Raising a lower bound with T1 and T2 operators, a few at a time: one C–C σ bond and one C–H σ bond of the anion C[CH-]N

The anion C₂H₆N⁻ (SMILES C[CH-]N, with its heavy atoms numbered from the left). Bond lengths in Å: C1–C2 1.54; C1–H4 1.10. We keep 4 electrons in 5 localized RHF/cc-pVDZ orbitals, and freeze the other 22. Filled in the mean field: 1 = σ(C1–C2), 2 = σ(C1–H4). Empty: 3 = σ*(C1–H4), 4 = σ*(C1–C2), 5 = outer σ(C1–H4). Outer orbitals lie beyond the valence shells.

Let a_p and b_p remove an up and a down electron from orbital p, and E_pq = a_p†a_q + b_p†b_q. Then H = Σ h_pq E_pq + ½ Σ (pq|rs) (E_pq E_rs − δ_qr E_ps) is defined by these rounded integrals, with h_pq = h_qp and (pq|rs) = (qp|rs) = (rs|pq). Any others are set to zero. That can drop small repulsion integrals, apart from their mean field, which we add to h. With that and the rounding, this H is only a model of the active space. Energies are in millihartree.
h11 = −1917, h22 = −1899, h33 = −1086, h44 = −945, h55 = −597, h12 = −141, h13 = −46, h14 = −172, h15 = −153, h23 = −171, h24 = −53, h25 = 228, h34 = −21, h35 = 79, h45 = 49
(11|11) = 694, (11|22) = 401, (11|33) = 427, (11|44) = 619, (11|55) = 389, (22|22) = 680, (22|33) = 623, (22|44) = 382, (22|55) = 496, (33|33) = 625, (33|44) = 405, (33|55) = 470, (44|44) = 616, (44|55) = 360, (55|55) = 424
(12|12) = 16, (13|13) = 22, (14|14) = 146, (15|15) = 41, (23|23) = 151, (24|24) = 15, (25|25) = 80, (34|34) = 19, (35|35) = 29, (45|45) = 24
(11|12) = 16, (11|13) = −2, (11|14) = 11, (11|15) = 108, (11|23) = 97, (11|24) = 26, (11|25) = −45, (11|34) = 4, (11|35) = 12, (11|45) = 60, (22|12) = 23, (22|13) = 28, (22|14) = 87, (22|15) = 15, (22|23) = −7, (22|24) = 10, (22|25) = −133, (22|34) = 11, (22|35) = 10, (22|45) = −5, (33|12) = 16, (33|13) = 18, (33|14) = 100, (33|15) = 29, (33|23) = 7, (33|24) = 6, (33|25) = −103, (33|34) = 3, (33|35) = 6, (33|45) = 10, (44|12) = 10, (44|13) = −3, (44|14) = −27, (44|15) = 80, (44|23) = 91, (44|24) = 21, (44|25) = −41, (44|35) = 9, (44|45) = 51, (55|12) = 9, (55|13) = 9, (55|14) = 67, (55|15) = 22, (55|23) = 2, (55|24) = 3, (55|25) = −67, (55|35) = 11
(12|13) = 16, (12|14) = 8, (12|15) = 5, (12|23) = 8, (12|24) = 14, (12|25) = −17, (12|34) = 14, (12|45) = 3, (13|14) = 2, (13|23) = −5, (13|24) = 13, (13|25) = −11, (13|34) = 19, (13|35) = −3, (14|15) = 21, (14|23) = 39, (14|24) = −3, (14|25) = −15, (14|34) = −5, (14|35) = −4, (14|45) = 18, (15|23) = 25, (15|24) = 7, (15|25) = −6, (15|34) = 2, (15|45) = 26, (23|24) = 5, (23|25) = 2, (23|34) = −6, (23|35) = −16, (23|45) = 20, (24|25) = −14, (24|34) = 15, (24|45) = 5, (25|34) = −8, (25|35) = −14, (25|45) = −3, (34|35) = −2, (35|45) = −2

E₀ is the lowest energy of this finite-basis H for N↑ = 2 up and N↓ = 2 down electrons. Write u_p = a_p†a_p and d_p = b_p†b_p for the occupations. ⟨H⟩ is linear in the moments, the expectation values of normal-ordered products, which make up the reduced density matrices (RDMs). As H is real, we can take the state to be real, so that a product and its adjoint have the same moment. We also average every state over exchanging up and down, so that ⟨d1⟩ = ⟨u1⟩ and so on. Minimizing ⟨H⟩ over all values of the moments that meet a chosen set of necessary conditions is a semidefinite program, and gives a lower bound (the variational 2-RDM method, or bootstrap).

The N-representability conditions that we impose are:
- Sum rules: ⟨(N↑ − 2)X⟩ = ⟨(N↓ − 2)X⟩ = 0, where X is 1, a_p†a_q or b_p†b_q.
- The square O†O has ⟨O†O⟩ ≥ 0 for every real combination O of the operators in a chosen basis, so that their moment matrix ⟨A†B⟩ is positive semidefinite. It has a block for each way of changing N↑ and N↓, up to exchanging them: a†a (with b†b and 1), a†b, aa, ba, a†a†, a†b†, a and a†. Complete blocks give the P (pair), Q (hole pair) and G (particle–hole) conditions.

For a cubic operator O, the three-body terms cancel in the anticommutator {O†, O} = O†O + OO†, which we take as its square. So ⟨{O†, O}⟩ ≥ 0 is one more condition on the same moments (Erdahl). Cubic operators in the basis get blocks of their own, with entries ⟨{A†, B}⟩. The blocks are a†aa (with b†ba) and b†aa, which if complete give the T2 condition, and aaa and baa, which give T1.

This H is small enough to diagonalize, so we do that first. To make a trial state, we take the main kets of the exact lowest state, and optimize and round their amplitudes. This trial state, which we don't normalize, gives an upper bound. In its kets, pq creates the singlet pair a_p†b_q† + a_q†b_p†, and pp creates a_p†b_p†.
ψ = 1000|11 22⟩ − 89|11 33⟩ − 80|22 44⟩ − 36|11 55⟩ − 18|14 23⟩ − 14|22 55⟩ − 10|13 24⟩ − 10|15 23⟩ + 9|11 45⟩ − 9|22 33⟩ − 8|12 33⟩ + 8|33 44⟩ − 7|11 44⟩ + 6|11 35⟩ − 6|12 44⟩ + 6|14 25⟩ − 5|12 55⟩ + 5|13 25⟩ − 5|22 45⟩ − 4|15 24⟩ − 3|11 24⟩ + 3|44 55⟩ + 2|11 25⟩ − 2|11 34⟩ − 2|15 22⟩ + 2|33 55⟩ + |14 33⟩ + |22 35⟩ + |23 45⟩ + |24 33⟩ + |33 45⟩ − |35 44⟩
Its energy is U ≈ −4719.906, and its correlation energy, counted from its first ket, is 34. The orbitals hold 1.98, 1.98, 0.02, 0.01 and 0.00 electrons, each rounded separately. By the gap we mean U minus the lower bound, and by a gain or loss a rise or fall of the lower bound. We also use E₀ to judge our progress and decide when to stop.

We start with every linear and quadratic operator in the basis. The bound is then −4721.533.

At each step we look for single operators or small groups that would rule out the current minimizer, and shortlist them, mainly by cheap estimates that use ψ. We try each candidate by solving again, and keep the one that raises the bound most per operator. Those that we show or work through are picked afterwards: the winner, and a sample that favours large gains and violations. Choices are made before rounding, and ties or very near ties are broken arbitrarily. Gains, losses and computed bounds follow from the rounded gaps, so a very small gain or loss shows as zero. Moments, matrix entries, weights and other diagnostics are each rounded from unrounded values, so they can disagree in the last digits, or show as zero when small. Numbers are computed in floating point unless they are called proved. Proved bounds are rounded outwards, and the windows between them come from the printed numbers, as do percentages. By the minimizer we mean the optimal moments, taken near their analytic centre if they aren't unique.

The dual solution is a certificate: it writes ⟨H⟩ as the bound plus nonnegative terms, such as weighted squares. A term's slack is its value in ψ, so the slacks add up to the gap and show where the bound, or ψ, falls short. In a tight certificate, an operator's square can therefore have a large weight only if the operator nearly annihilates ψ. A certificate's split into squares isn't unique, so squares that we quote in different places can come from different splits.

Step 1. The gap is 1.627. We try 24 candidates, and show 4.
Slack in each block or other part of the certificate, leaving out any that rounds to zero: a†a 0.81, a†b 0.20, aa 0.18, ba 0.37, a†b† 0.07.
Terms with most slack, taking at most one from each block: the square of u1 + d1 + 0.97 u4 − 1.39 + … with weight 45 has 0.37; the square of a4a1 − 0.75 a3a2 + 0.54 a5a1 − 0.11 a4a2 + … with weight 380 has 0.11; the square of b3a2 + b2a3 + 0.68 b5a1 + 0.68 b1a5 + … with weight 42 has 0.10.
Gains from some candidates: a4†a3a1, b1†b2a1, b4†b3a1 and b5†b3a1 → 0.013; b1†a4a2, b2†a4a1, b3†a5a4 and b4†a4a3 → 0.164; b2†a4a1, b3†a5a4 and b4†a4a3 → 0.111; b4a4a1, b4a5a1, b5a5a1 and b1a5a4 → 0.041.
A larger group can help where its members can't. So when progress is slow, we may also add many of a block's operators at once, and repeatedly drop those that the certificate needs least. Of the groups along the way that are small enough for one step (never over 14) and keep over 15% of the gain that the pruning starts with, we take the one that gains most per operator. Blocks that are hardly violated or lack fewer than four operators are left out. A dash means that the operators added gain too little to be worth pruning, or that pruning left no such group. In block a†aa the pruning starts from only 64 of the missing operators.
block | lowest eigenvalue if complete | missing operators | gain from all | group left by pruning | its gain | per operator
a†aa | −0.0018 | 175 | 1.588 | u2a1, a3†a4a2, u4a1, a4†a5a1, d2a1, b2†b1a2, b3†b1a3, d4a1, b4†b2a4, b4†b1a5, b5†b4a1, b5†b3a2, b5†b1a4, b5†b1a5 | 0.094 | 0.0067
b†aa | −0.0011 | 50 | 1.514 | b1†a2a1, b2†a2a1, b2†a5a3, b3†a3a1, b3†a4a1, b3†a4a2, b3†a5a2, b4†a5a1, b5†a3a1, b5†a4a1, b5†a5a1, b5†a3a2 | 0.708 | 0.059
baa | −0.0011 | 50 | 1.348 | b4a2a1, b1a3a1, b2a4a1, b1a5a1, b2a3a2, b1a4a2, b4a5a3, b5a5a3 | 0.264 | 0.033
We keep b1†a2a1, b2†a2a1, b2†a5a3, b3†a3a1, b3†a4a1, b3†a4a2, b3†a5a2, b4†a5a1, b5†a3a1, b5†a4a1, b5†a5a1 and b5†a3a2.

If a square averages to −v at the minimizer, forcing it up to zero should raise the bound by about kv²/2, where k is its stiffness. A new operator often gains more than that, since it allows other squares too. One extra solve gives the stiffness of every square: 1/k = gᵀ(∇²Φ)⁻¹g, where g is the gradient of that average with respect to the independent moments, and Φ = −μ Σ log det is the interior-point solver's barrier, summed over the blocks and scalar inequalities, at the central path's point with μ = gap/200.

Step 2. The gap is 0.919. We try 31 candidates, and show 8.
Terms with most slack: the square of a2†a3 + b2†b3 + 0.94 u1 − 1.25 + … with weight 76 has 0.17; the square of b1†a2a1 − 0.78 b5†a4a1 + 0.58 b3†a5a2 − 0.5 b3†a3a1 + … with weight 278 has 0.09.
The minimizer has ⟨u3d3⟩ = 0.00836 (0.00805 in ψ) and ⟨a1†b3†b4a2⟩ = −0.0020 (−0.0016 in ψ; coefficient 56 in ⟨H⟩, counting every term with this moment). For A = b3†a3a2, B = b1†a2a1, C = b4†a3a1 and D = b5†a3a2,
⟨{A†, A}⟩ = ⟨u3⟩ + ⟨u2u3⟩ − ⟨u2d3⟩ − ⟨u3d3⟩ = 0.00027
⟨{A†, B}⟩ = ⟨a1†b3†b1a3⟩ = −0.00005, ⟨{B†, B}⟩ = ⟨u1⟩ + ⟨u1u2⟩ − ⟨u1d1⟩ − ⟨u1d2⟩ = 0.0005
⟨{A†, C}⟩ = −⟨a1†b3†b4a2⟩ = 0.00198, ⟨{B†, C}⟩ = −⟨a1†b3†b2a4⟩ = −0.0017, ⟨{C†, C}⟩ = ⟨u4⟩ + ⟨u1u3⟩ − ⟨u1d4⟩ − ⟨u3d4⟩ = 0.0143
⟨{A†, D}⟩ = ⟨a3†a5⟩ − ⟨d2a3†a5⟩ − ⟨d3a3†a5⟩ = −0.00029, ⟨{B†, D}⟩ = ⟨a1†b3†b1a5⟩ = 0.0000, ⟨{C†, D}⟩ = −⟨a1†b5†b4a2⟩ = 0.0009, ⟨{D†, D}⟩ = ⟨u5⟩ + ⟨u2u3⟩ − ⟨u2d5⟩ − ⟨u3d5⟩ = 0.0017
So O = A − 0.4B − 0.2C + 0.2D has ⟨{O†, O}⟩ = −0.00022, against 0.000066 in ψ.
Adding b3†a3a2 and b4†a3a1 would give the enlarged matrix the lowest eigenvalue −0.00037, whose eigenvector's square has stiffness 360000, which suggests a gain of 0.025. They gain 0.058, and separately they gain 0.006 and 0.034.
Other candidates:
add | lowest eigenvector of the enlarged matrix | eigenvalue −v | eigenvector's square in ψ | k | kv²/2 | gain
b1†a4a1 | 0.7 b3†a3a1 + 0.4 b5†a4a1 + 0.3 b5†a5a1 − 0.3 b1†a4a1 + … | −0.000041 | 0.000077 | 3100000 | 0.003 | 0.010
b1†a5a3 | 0.9 b1†a2a1 + 0.2 b2†a2a1 − 0.2 b3†a4a1 − 0.012 b1†a5a3 + … | −0.00010 | 0.00014 | 5700000 | 0.029 | 0.038
b1†a5a4 | 0.6 b5†a3a2 − 0.5 b4†a5a1 + 0.5 b5†a5a1 + 0.04 b1†a5a4 + … | −0.00016 | 0.00010 | 2900000 | 0.037 | 0.064
b4†a3a1 | 0.8 b1†a2a1 + 0.3 b3†a4a1 − 0.3 b5†a3a2 + 0.2 b4†a3a1 + … | −0.00018 | 0.00013 | 1200000 | 0.019 | 0.034
b4†a4a1 | 0.7 b4†a4a1 + 0.4 b2†a2a1 + 0.3 b1†a2a1 − 0.3 b3†a3a1 + … | −0.00035 | 0.00012 | 180000 | 0.011 | 0.034
b5†a5a2 | 0.9 b5†a5a2 − 0.3 b1†a2a1 + 0.3 b3†a5a2 − 0.2 b5†a4a1 + … | −0.00024 | 0.00013 | 1400000 | 0.040 | 0.065
b5†a5a3 | 0.7 b1†a2a1 + 0.4 b3†a5a2 + 0.3 b3†a3a1 − 0.2 b5†a5a3 + … | −0.000015 | 0.000069 | 18000000 | 0.002 | 0.006
We keep b5†a5a2, which takes two electrons from σ(C1–H4) and outer σ(C1–H4) and puts one into outer σ(C1–H4).

Step 3. The gap is 0.854. We try 31 candidates, and show 7.
For A = b2†a4a1, B = b3†a5a4 and C = b1†a4a2,
⟨{A†, A}⟩ = ⟨u2⟩ + ⟨u1u4⟩ − ⟨u1d2⟩ − ⟨u2d4⟩ = 0.00025
⟨{A†, B}⟩ = ⟨a1†b3†b2a5⟩ = 0.00155, ⟨{B†, B}⟩ = ⟨u3⟩ − ⟨u3d4⟩ − ⟨u3d5⟩ + ⟨u4u5⟩ = 0.0085
⟨{A†, C}⟩ = −⟨a1†b1†b2a2⟩ = −0.0022, ⟨{B†, C}⟩ = ⟨a1†b5†b2a3⟩ = −0.0006, ⟨{C†, C}⟩ = ⟨u1⟩ − ⟨u1d2⟩ − ⟨u1d4⟩ + ⟨u2u4⟩ = 0.015
So O = A − 0.2B + 0.1C has ⟨{O†, O}⟩ = −0.00030, against 0.00019 in ψ.
Adding b1†a4a2, b2†a4a1 and b3†a5a4 would give eigenvalue −0.00040 and stiffness 830000, so we expect 0.066. They gain 0.084, and separately they gain 0.004, 0.006 and 0.005.
Other candidates:
add | eigenvector | −v | in ψ | k | kv²/2 | gain
b1†a5a4 | 0.5 b5†a3a2 + 0.5 b5†a5a1 − 0.5 b4†a5a1 + 0.04 b1†a5a4 + … | −0.00017 | 0.00010 | 2800000 | 0.040 | 0.069
b2†a3a2 | 0.6 b5†a3a2 + 0.4 b2†a2a1 − 0.3 b5†a5a2 + 0.2 b2†a3a2 + … | −0.000039 | 0.00011 | 3000000 | 0.002 | 0.010
b3†a3a2 | 0.5 b1†a2a1 + 0.5 b3†a3a2 − 0.5 b3†a3a1 − 0.4 b5†a5a2 + … | −0.000093 | 0.000073 | 540000 | 0.002 | 0.017
b4†a3a1 | 0.8 b1†a2a1 + 0.4 b3†a4a1 − 0.3 b5†a5a2 + 0.2 b4†a3a1 + … | −0.00022 | 0.00011 | 1400000 | 0.034 | 0.046
b4†a3a1, b4†a4a2 | 0.7 b4†a4a2 + 0.4 b3†a4a1 + 0.3 b1†a2a1 − 0.3 b5†a3a2 + … | −0.00036 | 0.000057 | 510000 | 0.033 | 0.082
b4†a4a1 | 0.7 b4†a4a1 − 0.5 b3†a3a1 + 0.3 b1†a2a1 − 0.2 b3†a4a2 + … | −0.00031 | 0.000086 | 280000 | 0.013 | 0.042
We keep b1†a5a4, which takes two electrons from σ*(C1–C2) and outer σ(C1–H4) and puts one into σ(C1–C2). To see why b4†a5a1 and b1†a5a4 go together, note that (b4†a5a1)†|22 44⟩ = −(b1†a5a4)†|11 22⟩. These kets have amplitudes −80 and 1000 in ψ, so they cancel in the adjoint of b4†a5a1 − 0.08 b1†a5a4. Its square averages to 0.0015 in ψ, against 0.0078 for b4†a5a1 alone.

Step 4. The gap is 0.785. We try 31 candidates.
As a check, we then solve for each operator not yet in block b†aa, with these gains: b1†a3a1 → 0.013; b1†a4a1 → 0.011; b1†a5a1 → 0.002; b1†a3a2 → 0.006; b1†a4a2 → 0.004; b1†a5a2 → 0.008; b1†a4a3 → 0.019; b1†a5a3 → 0.069; b2†a3a1 → 0.023; b2†a4a1 → 0.005; b2†a5a1 → 0.003; b2†a3a2 → 0.013; b2†a4a2 → 0.009; b2†a5a2 → 0.016; b2†a4a3 → 0.005; b2†a5a4 → 0.040; b3†a2a1 → 0.019; b3†a5a1 → 0.043; b3†a3a2 → 0.020; b3†a4a3 → 0.010; b3†a5a3 → 0.006; b3†a5a4 → 0.005; b4†a2a1 → 0.002; b4†a3a1 → 0.047; b4†a4a1 → 0.039; b4†a3a2 → 0.037; b4†a4a2 → 0.034; b4†a5a2 → 0.040; b4†a4a3 → 0.003; b4†a5a3 → 0.003; b4†a5a4 → 0.005; b5†a2a1 → 0.021; b5†a4a2 → 0.035; b5†a4a3 → 0.002; b5†a5a3 → 0.009; b5†a5a4 → 0.002.
The best of these is also the best of our candidates. We keep b1†a5a3, which takes two electrons from σ*(C1–H4) and outer σ(C1–H4) and puts one into σ(C1–C2).

Step 5. The gap is 0.716. We try 31 candidates, and show 10.
The minimizer has ⟨u2u4⟩ = 0.0062 (0.0067 in ψ) and ⟨u3d4⟩ = 0.0010 (0.0005 in ψ). For A = b4†a4a2, B = b3†a4a1, C = b4†a3a1 and D = b4†a4a1,
⟨{A†, A}⟩ = ⟨u4⟩ + ⟨u2u4⟩ − ⟨u2d4⟩ − ⟨u4d4⟩ = 0.00069
⟨{A†, B}⟩ = −⟨a1†b4†b3a2⟩ = 0.00007, ⟨{B†, B}⟩ = ⟨u3⟩ + ⟨u1u4⟩ − ⟨u1d3⟩ − ⟨u3d4⟩ = 0.00043
⟨{A†, C}⟩ = ⟨a1†a3†a4a2⟩ = −0.00321, ⟨{B†, C}⟩ = −⟨a3†b3†b4a4⟩ = −0.00176, ⟨{C†, C}⟩ = ⟨u4⟩ + ⟨u1u3⟩ − ⟨u1d4⟩ − ⟨u3d4⟩ = 0.0141
⟨{A†, D}⟩ = ⟨u4a1†a2⟩ − ⟨d4a1†a2⟩ = −0.00023, ⟨{B†, D}⟩ = ⟨a3†a4⟩ − ⟨d1a3†a4⟩ − ⟨d4a3†a4⟩ = −0.0001, ⟨{C†, D}⟩ = ⟨u1a3†a4⟩ − ⟨d4a3†a4⟩ = 0.0003, ⟨{D†, D}⟩ = ⟨u4⟩ + ⟨u1u4⟩ − ⟨u1d4⟩ − ⟨u4d4⟩ = 0.0005
So O = A + 0.7B + 0.3C + 0.2D has ⟨{O†, O}⟩ = −0.00046, against 0.00013 in ψ.
Adding b4†a3a1, b4†a4a1 and b4†a4a2 would give eigenvalue −0.00046 and stiffness 660000, so we expect 0.070. They gain 0.127, and separately they gain 0.060, 0.037 and 0.041.
Other candidates:
add | eigenvector | −v | in ψ | k | kv²/2 | gain
b1†a3a1 | 0.7 b3†a3a1 − 0.5 b1†a2a1 + 0.3 b5†a4a1 + 0.3 b1†a3a1 + … | −0.00011 | 0.00011 | 770000 | 0.005 | 0.011
b1†a4a1 | 0.7 b3†a3a1 + 0.5 b5†a4a1 − 0.3 b1†a4a1 + 0.3 b2†a2a1 + … | −0.000073 | 0.000088 | 2200000 | 0.006 | 0.017
b2†a5a4 | 0.7 b5†a5a2 − 0.5 b1†a2a1 − 0.3 b5†a4a1 + 0.013 b2†a5a4 + … | −0.00012 | 0.000046 | 9200000 | 0.066 | 0.045
b3†a5a1 | 0.5 b5†a5a2 − 0.5 b3†a5a2 + 0.4 b3†a5a1 + 0.4 b5†a4a1 + … | −0.00018 | 0.000063 | 1500000 | 0.024 | 0.042
b3†a3a2, b4†a3a1 | 0.6 b3†a3a2 − 0.5 b1†a2a1 − 0.4 b3†a4a1 − 0.3 b3†a3a1 + … | −0.00040 | 0.000037 | 370000 | 0.030 | 0.096
b4†a3a1 | 0.7 b1†a2a1 + 0.4 b3†a4a1 − 0.3 b5†a5a2 + 0.2 b4†a3a1 + … | −0.00024 | 0.000052 | 1600000 | 0.046 | 0.060
b4†a3a1, b4†a4a2 | 0.7 b4†a4a2 + 0.5 b3†a4a1 + 0.3 b1†a2a1 + 0.3 b4†a3a1 + … | −0.00042 | 0.000044 | 660000 | 0.058 | 0.104
b4†a3a2 | 0.7 b4†a3a2 + 0.5 b3†a3a1 − 0.3 b5†a3a2 + 0.2 b3†a4a2 + … | −0.00026 | 0.000053 | 850000 | 0.029 | 0.044
b4†a5a2 | 0.5 b5†a5a2 − 0.5 b1†a2a1 + 0.5 b5†a3a2 + 0.3 b4†a5a2 + … | −0.000048 | 0.000054 | 4400000 | 0.005 | 0.012
We keep b4†a3a1, which takes two electrons from σ(C1–C2) and σ*(C1–H4) and puts one into σ*(C1–C2). Since b4†a3a1 takes an electron from the nearly empty σ*(C1–H4), and its adjoint takes an electron from the nearly empty σ*(C1–C2), both nearly annihilate ψ, and its square averages to only 0.014 there. The new certificate has b4†a3a1 in the square of b1†a2a1 − 0.74 b5†a5a2 + 0.49 b5†a4a1 + 0.16 b4†a3a1 − 0.13 b5†a3a2 + …, with weight 226, and its cross terms with b4†a3a1 supply 9.3 of the coefficient 12 of ⟨a1†b5†b4a2⟩ in ⟨H⟩.

Step 6. The gap is 0.656. We try 31 candidates, and show 7.
Terms with most slack: the square of a2†a3 + b2†b3 − 0.76 a1†a4 − 1 + … with weight 97 has 0.14; the square of b5a2 + b2a5 + 0.47 b5a5 − 0.41 b4a4 + … with weight 157 has 0.05.
The minimizer has ⟨u2u4⟩ = 0.0063 (0.0067 in ψ) and ⟨a1†a3†a4a2⟩ = −0.00329 (−0.00306 in ψ; coefficient −100 in ⟨H⟩). For A = b4†a4a2, B = b3†a4a1 and C = b4†a3a1,
⟨{A†, A}⟩ = ⟨u4⟩ + ⟨u2u4⟩ − ⟨u2d4⟩ − ⟨u4d4⟩ = 0.00068
⟨{A†, B}⟩ = −⟨a1†b4†b3a2⟩ = 0.00020, ⟨{B†, B}⟩ = ⟨u3⟩ + ⟨u1u4⟩ − ⟨u1d3⟩ − ⟨u3d4⟩ = 0.0004
⟨{A†, C}⟩ = ⟨a1†a3†a4a2⟩ = −0.00329, ⟨{B†, C}⟩ = −⟨a3†b3†b4a4⟩ = −0.00170, ⟨{C†, C}⟩ = ⟨u4⟩ + ⟨u1u3⟩ − ⟨u1d4⟩ − ⟨u3d4⟩ = 0.0142
So O = A + 0.5B + 0.3C has ⟨{O†, O}⟩ = −0.00023, against 0.00014 in ψ.
Adding b4†a4a2 would give eigenvalue −0.00033 and stiffness 580000, so we expect 0.032. It gains 0.044.
Other candidates:
add | eigenvector | −v | in ψ | k | kv²/2 | gain
b1†a4a1 | 0.7 b3†a3a1 + 0.4 b5†a4a1 + 0.3 b5†a5a2 − 0.3 b1†a4a1 + … | −0.000089 | 0.000092 | 1500000 | 0.006 | 0.018
b2†a4a3 | 0.8 b3†a4a1 − 0.5 b5†a5a2 + 0.2 b4†a5a1 + 0.016 b2†a4a3 + … | −0.000078 | 0.000043 | 9000000 | 0.027 | 0.029
b3†a5a1 | 0.5 b3†a5a1 − 0.4 b3†a5a2 + 0.4 b5†a5a2 + 0.4 b5†a4a1 + … | −0.00021 | 0.000076 | 1200000 | 0.026 | 0.038
b3†a3a2 | 0.6 b3†a3a2 − 0.4 b3†a3a1 + 0.4 b5†a3a2 − 0.2 b3†a4a1 + … | −0.00021 | 0.000027 | 570000 | 0.013 | 0.036
b3†a5a3 | 0.5 b5†a5a1 − 0.5 b3†a5a2 − 0.3 b3†a3a1 + 0.3 b3†a5a3 + … | −0.000065 | 0.000068 | 1700000 | 0.004 | 0.010
b1a4a1, b2a4a2 | b1a4a1 − 0.1 b2a4a2 | −0.000042 | 0.00026 | 1400000 | 0.001 | 0.001
We keep b4†a4a2, which takes two electrons from σ(C1–H4) and σ*(C1–C2) and puts one into σ*(C1–C2).

Step 7. The gap is 0.612. We try 29 candidates, and show 10.
For A = b5†a5a2, B = b1†a2a1, C = b3†a4a1 and D = b2†a5a4,
⟨{A†, A}⟩ = ⟨u5⟩ + ⟨u2u5⟩ − ⟨u2d5⟩ − ⟨u5d5⟩ = 0.000457
⟨{A†, B}⟩ = ⟨a1†b5†b1a5⟩ = 0.000483, ⟨{B†, B}⟩ = ⟨u1⟩ + ⟨u1u2⟩ − ⟨u1d1⟩ − ⟨u1d2⟩ = 0.000757
⟨{A†, C}⟩ = 0, ⟨{B†, C}⟩ = −⟨a1†b4†b2a3⟩ = 0.000105, ⟨{C†, C}⟩ = ⟨u3⟩ + ⟨u1u4⟩ − ⟨u1d3⟩ − ⟨u3d4⟩ = 0.00042
⟨{A†, D}⟩ = −⟨a2†b2†b5a4⟩ = −0.0098, ⟨{B†, D}⟩ = 0, ⟨{C†, D}⟩ = ⟨a1†b2†b3a5⟩ = −0.0112, ⟨{D†, D}⟩ = ⟨u2⟩ − ⟨u2d4⟩ − ⟨u2d5⟩ + ⟨u4u5⟩ = 0.98
So O = A − 0.7B + 0.6C + 0.02D has ⟨{O†, O}⟩ = −0.000054, against 0.00018 in ψ.
Adding b2†a5a4 would give eigenvalue −0.00012 and stiffness 4100000, so we expect 0.030. It gains 0.047.
Gains from other candidates: b1†a3a1 → 0.014; b1†a4a1, b2†a4a2 and b4†a4a1 → 0.057; b1†a3a2 → 0.008; b1†a5a2 → 0.009; b2†a5a2 → 0.022; b3†a3a2 → 0.035; b3†a5a4 → 0.007; b4†a4a1 → 0.023; b4†a5a4 → 0.007.
We keep b2†a5a4, which takes two electrons from σ*(C1–C2) and outer σ(C1–H4) and puts one into σ(C1–H4).

Step 8. The gap is 0.565. We try 29 candidates, and show 7.
add | eigenvector | −v | in ψ | k | kv²/2 | gain
b1†a3a1 | 0.7 b1†a2a1 − 0.4 b3†a3a1 − 0.3 b1†a3a1 − 0.2 b4†a5a1 + … | −0.00017 | 0.00012 | 440000 | 0.006 | 0.019
b1†a3a2 | 0.8 b1†a2a1 − 0.4 b5†a3a2 + 0.3 b3†a3a1 − 0.2 b1†a3a2 + … | −0.000049 | 0.000077 | 2100000 | 0.003 | 0.006
b2†a3a1 | 0.7 b3†a3a1 + 0.4 b3†a5a2 − 0.3 b3†a4a1 − 0.08 b2†a3a1 + … | −0.000083 | 0.000082 | 4700000 | 0.016 | 0.032
b2†a4a3 | 0.9 b3†a4a1 − 0.3 b5†a3a2 + 0.2 b4†a5a1 + 0.018 b2†a4a3 + … | −0.00010 | 0.000031 | 6400000 | 0.032 | 0.039
b3†a5a3 | 0.5 b3†a3a1 + 0.5 b3†a5a2 − 0.4 b5†a5a1 − 0.2 b3†a5a3 + … | −0.000047 | 0.000054 | 2700000 | 0.003 | 0.008
b4†a4a1 | 0.7 b4†a4a1 − 0.5 b3†a3a1 + 0.3 b4†a4a2 − 0.2 b3†a4a2 + … | −0.00019 | 0.000047 | 320000 | 0.006 | 0.015
b5†a5a3 | 0.5 b1†a2a1 + 0.5 b5†a5a2 − 0.4 b5†a4a1 − 0.2 b5†a5a3 + … | −0.000043 | 0.000043 | 6300000 | 0.006 | 0.011
We keep b2†a4a3, which takes two electrons from σ*(C1–H4) and σ*(C1–C2) and puts one into σ(C1–H4).

Step 9. The gap is 0.526. We try 29 candidates, and show 10.
Slack by part: a†a 0.22, a†b 0.04, aa 0.02, ba 0.10, a†b† 0.04, b†aa 0.11.
add | eigenvector | −v | in ψ | k | kv²/2 | gain
b1†a3a1 | 0.6 b1†a2a1 − 0.5 b3†a3a1 − 0.4 b1†a3a1 + 0.3 b3†a4a1 + … | −0.00021 | 0.00013 | 440000 | 0.010 | 0.027
b1†a4a1 | 0.6 b3†a4a1 − 0.6 b3†a3a1 − 0.4 b5†a4a1 + 0.4 b1†a4a1 + … | −0.00014 | 0.00011 | 1500000 | 0.015 | 0.033
b1†a4a3 | 0.8 b3†a4a1 − 0.3 b5†a4a1 − 0.3 b3†a3a1 − 0.012 b1†a4a3 + … | −0.000067 | 0.000029 | 10000000 | 0.022 | 0.031
b2†a3a1 | 0.6 b3†a3a1 − 0.5 b3†a4a1 + 0.4 b3†a5a2 − 0.08 b2†a3a1 + … | −0.000080 | 0.000075 | 4700000 | 0.015 | 0.029
b3†a2a1 | 0.6 b3†a3a1 − 0.6 b3†a4a1 + 0.4 b3†a5a2 − 0.009 b3†a2a1 + … | −0.000075 | 0.000061 | 4900000 | 0.014 | 0.027
b3†a3a2 | 0.7 b3†a3a2 − 0.5 b4†a4a2 − 0.3 b4†a3a1 − 0.2 b3†a3a1 + … | −0.00028 | 0.000022 | 290000 | 0.011 | 0.023
b3†a4a3, b4†a4a3 | 0.5 b3†a4a1 − 0.5 b4†a4a3 + 0.5 b3†a4a3 + 0.3 b3†a3a1 + … | −0.00025 | 0.000077 | 630000 | 0.020 | 0.030
b4†a4a1 | 0.7 b4†a4a1 − 0.6 b3†a3a1 + 0.2 b4†a4a2 − 0.2 b3†a4a2 + … | −0.00020 | 0.000043 | 370000 | 0.007 | 0.015
b5†a2a1 | 0.6 b5†a5a2 + 0.5 b1†a2a1 − 0.5 b5†a4a1 − 0.009 b5†a2a1 + … | −0.000071 | 0.000041 | 4700000 | 0.012 | 0.023
b5†a4a2 | 0.5 b5†a5a2 + 0.5 b5†a5a1 − 0.4 b1†a2a1 − 0.1 b5†a4a2 + … | −0.000053 | 0.000016 | 12000000 | 0.017 | 0.025
We keep b1†a4a1, which takes two electrons from σ(C1–C2) and σ*(C1–C2) and puts one into σ(C1–C2).

Step 10. The gap is 0.493. We try 26 candidates, and show 6.
add | eigenvector | −v | in ψ | k | kv²/2 | gain
b1†a4a3 | 0.8 b3†a4a1 − 0.3 b5†a4a1 − 0.2 b3†a3a1 − 0.012 b1†a4a3 + … | −0.000068 | 0.000032 | 11000000 | 0.025 | 0.037
b3†a5a1 | 0.6 b5†a4a1 + 0.4 b3†a5a1 − 0.3 b3†a5a2 − 0.3 b3†a4a1 + … | −0.00010 | 0.000045 | 1600000 | 0.008 | 0.017
b3†a3a2 | 0.7 b3†a3a2 − 0.5 b4†a4a2 − 0.3 b4†a3a1 − 0.2 b1†a2a1 + … | −0.00027 | 0.000019 | 280000 | 0.010 | 0.021
b4†a2a1 | 0.6 b4†a4a2 + 0.4 b1†a2a1 + 0.4 b2†a2a1 − 0.006 b4†a2a1 + … | −0.000031 | 0.000043 | 7400000 | 0.004 | 0.010
b4†a4a1 | 0.7 b4†a4a1 − 0.6 b3†a3a1 − 0.2 b3†a4a2 − 0.2 b3†a5a2 + … | −0.00021 | 0.000046 | 310000 | 0.007 | 0.015
b5†a2a1 | 0.6 b5†a5a2 + 0.5 b1†a2a1 − 0.5 b5†a4a1 − 0.01 b5†a2a1 + … | −0.000088 | 0.000063 | 4000000 | 0.015 | 0.032
We keep b1†a4a3, which takes two electrons from σ*(C1–H4) and σ*(C1–C2) and puts one into σ(C1–C2).

Step 11. The gap is 0.456. We try 27 candidates, and show 8.
Terms with most slack: the square of a2†a3 + b2†b3 + 0.72 a1†a5 + 0.72 b1†b5 + … with weight 184 has 0.08; the square of b5†a4a1 − 0.88 b3†a5a2 − 0.71 b5†a3a2 − 0.61 b1†a2a1 + … with weight 331 has 0.05; the square of b5a2 + b2a5 − 0.65 b4a4 + 0.46 b3a2 + … with weight 142 has 0.033.
add | eigenvector | −v | in ψ | k | kv²/2 | gain
b1†a3a1 | 0.6 b3†a3a1 − 0.4 b3†a4a1 − 0.4 b1†a2a1 + 0.3 b1†a3a1 + … | −0.00016 | 0.00011 | 640000 | 0.008 | 0.024
b2†a3a1 | 0.5 b3†a4a1 + 0.4 b2†a2a1 − 0.4 b3†a5a2 + 0.09 b2†a3a1 + … | −0.000090 | 0.000089 | 3000000 | 0.012 | 0.027
b5†a2a1 | 0.5 b5†a5a2 − 0.5 b5†a4a1 + 0.5 b1†a2a1 − 0.01 b5†a2a1 + … | −0.000088 | 0.000055 | 4300000 | 0.017 | 0.032
b3†a2a1 | 0.6 b3†a4a1 − 0.4 b3†a5a2 + 0.4 b2†a2a1 + 0.011 b3†a2a1 + … | −0.000091 | 0.000073 | 3700000 | 0.015 | 0.032
b3†a3a2 | 0.7 b3†a3a2 − 0.6 b4†a4a2 − 0.2 b4†a3a1 − 0.2 b1†a2a1 + … | −0.00022 | 0.000014 | 270000 | 0.007 | 0.016
b4†a4a1 | 0.7 b4†a4a1 − 0.5 b3†a3a1 − 0.2 b3†a4a2 + 0.2 b2†a2a1 + … | −0.00019 | 0.000035 | 270000 | 0.005 | 0.012
b4†a4a3 | 0.6 b4†a4a2 − 0.5 b4†a4a3 + 0.5 b3†a4a1 + 0.2 b2†a2a1 + … | −0.00015 | 0.00011 | 330000 | 0.004 | 0.012
b5†a5a3 | 0.6 b5†a5a2 + 0.4 b1†a2a1 − 0.4 b5†a3a2 − 0.3 b5†a5a3 + … | −0.000050 | 0.000046 | 4900000 | 0.006 | 0.013
We keep b5†a2a1, which takes two electrons from σ(C1–C2) and σ(C1–H4) and puts one into outer σ(C1–H4).

Step 12. The gap is 0.424. We try 30 candidates, and show 10.
add | eigenvector | −v | in ψ | k | kv²/2 | gain
b1†a3a1 | 0.6 b3†a3a1 + 0.3 b1†a3a1 − 0.3 b3†a4a1 − 0.3 b1†a2a1 + … | −0.00015 | 0.00011 | 570000 | 0.006 | 0.021
b2†a3a2 | 0.5 b2†a2a1 + 0.5 b5†a3a2 + 0.4 b2†a3a2 − 0.3 b4†a4a2 + … | −0.00014 | 0.00010 | 620000 | 0.006 | 0.019
b2†a4a2 | 0.7 b3†a4a1 − 0.3 b1†a2a1 − 0.3 b3†a3a1 − 0.2 b2†a4a2 + … | −0.000059 | 0.000046 | 1400000 | 0.002 | 0.008
b3†a3a2 | 0.7 b3†a3a2 − 0.5 b4†a4a2 − 0.2 b4†a3a1 − 0.2 b1†a2a1 + … | −0.00021 | 0.000016 | 260000 | 0.006 | 0.015
b3†a4a3, b4†a4a3 | 0.6 b3†a4a1 − 0.5 b4†a4a3 + 0.5 b3†a4a3 + 0.3 b4†a4a2 + … | −0.00032 | 0.000076 | 340000 | 0.017 | 0.028
b3†a5a3 | 0.6 b5†a3a2 − 0.6 b3†a4a1 − 0.2 b1†a2a1 − 0.2 b3†a5a3 + … | −0.000026 | 0.000028 | 11000000 | 0.004 | 0.010
b4†a4a1 | 0.7 b4†a4a1 − 0.6 b3†a3a1 − 0.2 b3†a4a2 + 0.2 b1†a4a1 + … | −0.00018 | 0.000046 | 330000 | 0.005 | 0.011
b5†a4a2 | 0.5 b5†a5a1 + 0.5 b5†a4a1 − 0.4 b1†a2a1 − 0.1 b5†a4a2 + … | −0.000060 | 0.000015 | 10000000 | 0.018 | 0.028
b5†a5a3 | 0.8 b5†a3a2 + 0.4 b3†a5a2 + 0.2 b5†a5a3 − 0.2 b4†a5a1 + … | −0.000025 | 0.000034 | 5700000 | 0.002 | 0.005
b5†a5a4 | 0.6 b5†a5a2 + 0.5 b5†a3a2 + 0.3 b5†a5a4 − 0.3 b3†a4a1 + … | −0.000038 | 0.000036 | 2800000 | 0.002 | 0.005
We keep b5†a4a2, which takes two electrons from σ(C1–H4) and σ*(C1–C2) and puts one into outer σ(C1–H4). Since b5†a4a2 takes an electron from the nearly empty σ*(C1–C2), and its adjoint takes an electron from the nearly empty outer σ(C1–H4), both nearly annihilate ψ, and its square averages to only 0.0081 there.

Step 13. The gap is 0.396. We try 27 candidates, and show 9.
add | eigenvector | −v | in ψ | k | kv²/2 | gain
b1†a3a1 | 0.6 b3†a3a1 − 0.4 b2†a2a1 + 0.3 b1†a3a1 − 0.3 b1†a2a1 + … | −0.00016 | 0.00012 | 510000 | 0.007 | 0.023
b2†a3a1 | 0.6 b2†a2a1 − 0.4 b3†a5a2 + 0.4 b3†a4a1 + 0.08 b2†a3a1 + … | −0.000062 | 0.000082 | 3100000 | 0.006 | 0.016
b2†a5a1 | 0.7 b1†a2a1 + 0.4 b5†a5a2 − 0.3 b5†a5a1 + 0.05 b2†a5a1 + … | −0.000014 | 0.000021 | 14000000 | 0.001 | 0.005
b2†a4a2 | 0.7 b3†a4a1 − 0.4 b1†a2a1 − 0.3 b5†a4a1 − 0.2 b2†a4a2 + … | −0.000053 | 0.000051 | 1600000 | 0.002 | 0.009
b3†a3a2 | 0.7 b3†a3a2 − 0.5 b4†a4a2 − 0.3 b1†a2a1 − 0.2 b4†a3a1 + … | −0.00025 | 0.000012 | 270000 | 0.008 | 0.017
b3†a4a3 | 0.8 b3†a4a1 + 0.5 b3†a4a3 + 0.2 b2†a2a1 − 0.1 b1†a2a1 + … | −0.00014 | 0.00010 | 500000 | 0.005 | 0.012
b3†a5a4 | 0.5 b5†a5a1 + 0.4 b5†a4a1 − 0.4 b3†a5a2 + 0.04 b3†a5a4 + … | −0.000013 | 0.000028 | 39000000 | 0.003 | 0.007
b4†a4a1 | 0.7 b4†a4a1 − 0.6 b3†a3a1 − 0.2 b3†a4a2 − 0.2 b2†a2a1 + … | −0.00024 | 0.000036 | 330000 | 0.010 | 0.019
b4†a5a4 | 0.5 b5†a5a1 − 0.5 b5†a4a1 − 0.3 b4†a5a1 − 0.3 b4†a5a4 + … | −0.000051 | 0.000059 | 2300000 | 0.003 | 0.009
We keep b1†a3a1, which takes two electrons from σ(C1–C2) and σ*(C1–H4) and puts one into σ(C1–C2).

Step 14. The gap is 0.373. We try 30 candidates.
As a check, we then solve for each operator not yet in block b†aa, with these gains: b1†a5a1 → 0.003; b1†a3a2 → 0.007; b1†a4a2 → 0.005; b1†a5a2 → 0.004; b2†a3a1 → 0.015; b2†a4a1 → 0.009; b2†a5a1 → 0.004; b2†a3a2 → 0.011; b2†a4a2 → 0.004; b2†a5a2 → 0.016; b3†a2a1 → 0.012; b3†a5a1 → 0.015; b3†a3a2 → 0.010; b3†a4a3 → 0.003; b3†a5a3 → 0.005; b3†a5a4 → 0.005; b4†a2a1 → 0.005; b4†a4a1 → 0.014; b4†a3a2 → 0.013; b4†a5a2 → 0.001; b4†a4a3 → 0.025; b4†a5a3 → 0.003; b4†a5a4 → 0.011; b5†a4a3 → 0.006; b5†a5a3 → 0.008; b5†a5a4 → 0.008.
The best of these is also the best of our candidates. We keep b4†a4a3, which takes two electrons from σ*(C1–H4) and σ*(C1–C2) and puts one into σ*(C1–C2). The new certificate has b4†a4a3 in the square of b4†a4a2 + 0.85 b2†a2a1 + 0.68 b5†a4a1 − 0.42 b4†a4a3 + …, with weight 116, and its cross terms with b4†a4a3 supply 97 of the coefficient 364 of ⟨d4a2†a3⟩ in ⟨H⟩.

Step 15. The gap is 0.348. We try 30 candidates, and show 8.
Slack by part: a†a 0.158, a†b 0.026, aa 0.008, ba 0.053, a†b† 0.036, b†aa 0.067.
add | eigenvector | −v | in ψ | k | kv²/2 | gain
b1†a3a2, b2†a3a1 | 0.5 b2†a2a1 − 0.4 b1†a2a1 − 0.3 b3†a5a2 + 0.3 b5†a3a2 + … | −0.00012 | 0.00011 | 1400000 | 0.010 | 0.029
b2†a3a1 | 0.6 b2†a2a1 + 0.4 b3†a4a1 − 0.4 b3†a5a2 + 0.08 b2†a3a1 + … | −0.000064 | 0.000064 | 3300000 | 0.007 | 0.017
b2†a4a1 | 0.5 b4†a4a2 − 0.4 b2†a2a1 + 0.4 b1†a2a1 − 0.4 b2†a4a1 + … | −0.000062 | 0.000093 | 550000 | 0.001 | 0.003
b3†a3a2 | 0.7 b3†a3a2 − 0.5 b4†a4a2 + 0.3 b4†a4a3 − 0.2 b4†a3a1 + … | −0.00019 | 0.000025 | 330000 | 0.006 | 0.012
b3†a5a3 | 0.5 b3†a5a2 + 0.5 b5†a3a2 − 0.4 b3†a4a1 − 0.2 b3†a5a3 + … | −0.000032 | 0.000032 | 6900000 | 0.004 | 0.009
b3†a5a4 | 0.5 b5†a5a1 − 0.4 b4†a4a2 − 0.4 b3†a5a2 + 0.03 b3†a5a4 + … | −0.0000061 | 0.000019 | 40000000 | 0.001 | 0.003
b4†a4a1 | 0.7 b4†a4a1 − 0.5 b3†a3a1 − 0.3 b2†a2a1 + 0.2 b1†a4a1 + … | −0.00019 | 0.000031 | 270000 | 0.005 | 0.015
b4†a5a4 | 0.6 b5†a4a1 − 0.4 b3†a5a2 − 0.4 b5†a5a1 + 0.3 b4†a5a4 + … | −0.000063 | 0.000057 | 2400000 | 0.005 | 0.012
We keep b2†a3a1, which takes two electrons from σ(C1–C2) and σ*(C1–H4) and puts one into σ(C1–H4).

Step 16. The gap is 0.331. We try 24 candidates, and show 7.
add | eigenvector | −v | in ψ | k | kv²/2 | gain
b1†a3a2 | 0.7 b1†a2a1 − 0.5 b5†a3a2 − 0.3 b2†a2a1 − 0.2 b1†a3a2 + … | −0.000063 | 0.000080 | 2200000 | 0.004 | 0.012
b2†a5a2 | 0.6 b5†a5a1 + 0.5 b3†a5a2 − 0.4 b2†a2a1 + 0.3 b2†a5a2 + … | −0.000060 | 0.000073 | 1700000 | 0.003 | 0.009
b3†a3a2 | 0.7 b3†a3a2 − 0.5 b4†a4a2 + 0.3 b4†a4a3 − 0.3 b1†a2a1 + … | −0.00018 | 0.000021 | 350000 | 0.006 | 0.012
b3†a5a4 | 0.5 b4†a4a2 + 0.4 b3†a5a2 − 0.4 b5†a5a1 − 0.03 b3†a5a4 + … | −0.0000070 | 0.000019 | 32000000 | 0.001 | 0.002
b4†a4a1 | 0.7 b4†a4a1 − 0.5 b2†a2a1 − 0.4 b3†a3a1 + 0.2 b1†a4a1 + … | −0.00023 | 0.000037 | 220000 | 0.006 | 0.018
b4†a5a4 | 0.6 b5†a4a1 − 0.4 b3†a5a2 + 0.3 b4†a5a4 − 0.3 b5†a5a1 + … | −0.000076 | 0.000059 | 2100000 | 0.006 | 0.014
b5†a4a3 | 0.4 b5†a4a1 − 0.4 b4†a4a2 − 0.4 b3†a5a2 + 0.1 b5†a4a3 + … | −0.000019 | 0.000032 | 13000000 | 0.002 | 0.006
We keep b4†a4a1, which takes two electrons from σ(C1–C2) and σ*(C1–C2) and puts one into σ*(C1–C2).

In tables, O combines the new operators, and perhaps some already in the basis, so that its square has a negative average at the minimizer.

Steps 17 to 20, showing only what we keep:
step | gap | add | O | ⟨{O†, O}⟩ | in ψ | gain
17 | 0.313 | b4†a5a4 | (no short one found with round coefficients and a sizeable violation) | – | – | 0.018
18 | 0.295 | b1†a4a2, b2†a4a1, b3†a5a4, b5†a4a3 | b2†a4a1 − 0.3 b3†a5a4 + 0.3 b5†a4a3 + 0.14 b1†a4a2 + 0.01 b5†a2a1 | −0.00012 | 0.000078 | 0.070
19 | 0.225 | b4†a2a1 | (no short one found with round coefficients and a sizeable violation) | – | – | 0.023
20 | 0.202 | b3†a4a3 | (no short one found with round coefficients and a sizeable violation) | – | – | 0.012

With 34 operators added, the bound is −4720.096 and the gap is 0.190. We stop here to keep the program small.

To judge what completing one block would gain, we can add up kv²/2 over the negative eigenvectors that it would have at the last minimizer:
block | lowest eigenvalue | Σ kv²/2 | gain
a†aa | −0.00026 | 0.32 | 0.151
b†aa | −0.00013 | 0.036 | 0.077
aaa | 0 | 0 | 0.000
baa | −0.00018 | 0.045 | 0.067
Completing every cubic block would leave a gap of 0.038.

Call an orbital full if it holds over 1.5 electrons in ψ, empty if under 0.5, and otherwise half-full. This is what the bound loses when a whole class of operators is taken out of the basis, leaving aside the constant and any linear operators:
takes electrons from | puts them into | operators | loss
full, full | full | 2 | 0.221
empty, full | full | 5 | 0.177
empty, empty | full | 6 | 0.319
empty, full | empty | 14 | 0.996
empty, empty | empty | 5 | 0.124
full, full | empty | 2 | 0.042

The sum-of-squares certificate for the conditions that we chose, rounded to rational numbers and verified in exact arithmetic, proves E₀ ≥ −4720.096. These are some of its main squares:
weight | operator | slack
706 | b5†a4a1 − 0.72 b3†a5a2 + 0.32 b5†a5a1 − 0.21 b1†a4a1 + … | 0.007
686 | b3†a3a1 + 0.47 b3†a5a2 − 0.3 b4†a4a2 + 0.19 b3†a4a2 + … | 0.005
641 | b5†a3a2 + 0.5 b2†a2a1 − 0.42 b3†a4a1 − 0.31 b4†a5a1 + … | 0.006
577 | b5†a5a1 − 0.36 b4†a5a1 + 0.23 b1†a2a1 + 0.18 b3†a5a2 + … | 0.006
430 | b3†a4a1 + 0.48 b5†a5a2 + 0.26 b2†a2a1 − 0.2 b2†a4a1 + … | 0.008
409 | b2†a4a1 + 0.48 b5†a4a3 − 0.37 b3†a5a4 + 0.2 b1†a4a2 + … | 0.013

With the trial state, we have proved −4720.096 ≤ E₀ ≤ −4719.906, a window of 0.190, or 0.56% of ψ's correlation energy. Our earlier diagonalization gave E₀ ≈ −4719.941, so the lower bound is off by 0.155 and the upper by 0.035.